A Delsarte–Yudin test of the cross-polytope in 6 dimensions as a ground state of 1/r⁴ on S⁵

N = 12 classical particles lie on the unit sphere in ℝ⁶, and r is the chord between two. The energy E sums 1/r⁴ over all 66 pairs, and E₀ is its minimum. The candidate is the vectors in ℝ⁶ with 1 entry ±1 and any others 0, normalized.

The bounds from lower degrees are rounded down.

A vector that shares j nonzero positions with a given one, i of them with the opposite sign, can be chosen in C(1, j) C(j, i) C(5, 1 − j) 2^(1 − j) ways, and the inner product is j − 2i.

With t = x·y = 1 − r²/2, a pair has f(t) = 1/(2 − 2t)². The zonal polynomials of S⁵ are P₁ = t, P₂ = (6t² − 1)/5, P₃ = (8t³ − 3t)/5, P₄ = (80t⁴ − 48t² + 3)/35, … Decimals are calculated from unrounded values, and then rounded.
t | partners n | f | P₂ | P₃ | P₄
−1 | 1 | 1/16 | 1 | −1 | 1
0 | 10 | 1/4 | −1/5 | 0 | 3/35
So E/N = ½ Σ n f = 41/32. The candidate's structure factors S_k = 1 + Σ n P_k are S₁ = 0, S₂ = 0, S₃ = 0, S₄ = 20/7, so it's a 3-design. Any configuration's S_k are sums of squares, and for h = Σ c_k P_k,
2E/N = 12c₀ − h(1) + Σ n (f − h) + Σ_(k≥1) c_k S_k.
A bound needs h ≤ f and c₁, c₂, … ≥ 0.

Equality needs h to touch f at each of the candidate's values of t, tangentially except at −1. That takes degree 2, which the design's strength covers. The divided differences of f at −1, 0, 0 are
order 0: 1/16, 1/4, 1/4
order 1: 3/16, 1/2
order 2: 5/16
Newton's products expand as
t + 1 = 1 + P₁
(t + 1)t = 1/6 + P₁ + (5/6) P₂
So h = 29/96 + (1/2) P₁ + (25/96) P₂. The slack f − h = (1/16)(t + 1)t²(7 − 5t)/(1 − t)² is nonnegative on [−1, 1).

Hence E₀/N ≥ (12c₀ − h(1))/2 = (12 × 29/96 − 17/16)/2. Both slack sums vanish exactly on the candidate, so it is a ground state, and E₀/N = 1.28125 exactly. Newton's products have no negative coefficient on P₁, P₂, …, so the proof works for every f with nonnegative derivatives: the candidate is universally optimal in Cohn and Kumar's sense.

Lower degrees give 1.15 (degree 1, contacts at −0.091).